Building the Kantorovich potential of three electrons on 9 sites of a square lattice

A finite lattice model has three electrons, at most one per site. The sites are A (2,0), B (3,0), C (0,1), D (1,1), E (2,1), F (3,1), G (1,2), H (2,2), J (3,2):

      A B
  C D E F
    G H J

The screened pair energy 100 exp(−r/2)/r is rounded to w = 61, 35, 18, 15, 9, 7, 7 at squared distances r² = 1, 2, 4, 5, 8, 9, 10. The mean occupations are ρ = A 0.6, B 0.6, C 0.4, D 0.4, E 0.2, F 0.2, G 0.2, H 0.2, J 0.2. A plan is a mixture of configurations (lists of occupied sites) with these means, and V is the least mean repulsion of any plan. No quantum state with these occupations has less.

The pair energies are
   B  C  D  E  F  G  H  J
A 61 15 35 61 35 15 18 15
B     7 15 35 61  9 15 18
C       61 18  7 35 15  7
D          61 18 61 35 15
E             61 35 61 35
F                15 35 61
G                   61 18
H                      61

Given any potential u on the sites, call a configuration's repulsion minus its sum of u its net energy. If c is the lowest of the 84 net energies, averaging gives V ≥ c + Σ u_i ρ_i. Start from the potential of ρ less the one unit of charge nearest the site (its own first), rounded: u = A 61, B 49, C 23, D 56, E 79, F 53, G 35, H 40, J 29. The lowest is BCE, with c = 60 − 49 − 23 − 79 = −91, so V ≥ −91 + 144.8 = 53.8.

If every lowest configuration has at most k electrons in a set S, but ρ(S) > k, raising u on S by δ gains δ(ρ(S) − k), until a fuller configuration ties. Each step scans many sets for an S with a large gain. It lists the configurations that are lowest, then one that ties with them soonest and its present net energy.
1. S = AB has ρ = 1.2 but gets 1 from BCE. ABG has 2 there, at 85 − 61 − 49 − 35 = −60, so δ = 31. Now u = (92, 80, 23, 56, 79, 53, 35, 40, 29), c = −122, V ≥ 60.
2. S = ACDFHJ has ρ = 2 but gets 1 from ABG, BCE. ABH has 2 there, at 94 − 92 − 80 − 40 = −118, so δ = 4. Now u = (96, 80, 27, 60, 79, 57, 35, 44, 33), c = −126, V ≥ 64.
3. S = CDGH has ρ = 1.2 but gets 1 from ABG, ABH, BCE. ACH has 2 there, at 48 − 96 − 27 − 44 = −119, so δ = 7. Now u = (96, 80, 34, 67, 79, 57, 42, 51, 33), c = −133, V ≥ 65.4.
4. S = FJ has ρ = 0.4 but gets none from ABG, ABH, ACH, BCE, BDH. ADF has 1 there, at 88 − 96 − 67 − 57 = −132, so δ = 1. Now u = (96, 80, 34, 67, 79, 58, 42, 51, 34), c = −133, V ≥ 65.8.

The lowest configurations can now be mixed into ρ, and such a plan attains the bound:
probability | configuration | repulsion | sum of u
0.2 | ABG | 61 + 15 + 9 = 85 | 218
0.2 | ACH | 15 + 18 + 15 = 48 | 181
0.2 | ADF | 35 + 35 + 18 = 88 | 221
0.2 | BCE | 7 + 35 + 18 = 60 | 193
0.2 | BDJ | 15 + 18 + 15 = 48 | 181
Hence V = 0.2·85 + 0.2·48 + 0.2·88 + 0.2·60 + 0.2·48 = 65.8, which is 56.52 below the mean field, Σ_{i<j} w_ij ρ_i ρ_j = 122.32. Relative to that 56.52, the gap was 21% initially, 10% after step 1, 3.2% after step 2 and 0.71% after step 3.

Since c doesn't depend on ρ, the same u is a tangent bound for every other density:
charge moved | tangent bound | exact | an optimal plan
0.2 from F to A | 65.8 + 0.2·38 = 73.4 | 73.8 | 0.2 ABD + 0.2 ABG + 0.2 ACH + 0.2 ADJ + 0.2 BCE
0.2 from F to E | 65.8 + 0.2·21 = 70 | 71.6 | 0.4 BCE + 0.2 ABG + 0.2 ADH + 0.2 ADJ
0.2 from F to J | 65.8 − 0.2·24 = 61 | 61.2 | 0.2 ABG + 0.2 ACH + 0.2 ADJ + 0.2 BCE + 0.2 BDJ
0.2 from J to E | 65.8 + 0.2·45 = 74.8 | 76.2 | 0.4 BCE + 0.2 ABG + 0.2 ADF + 0.2 ADH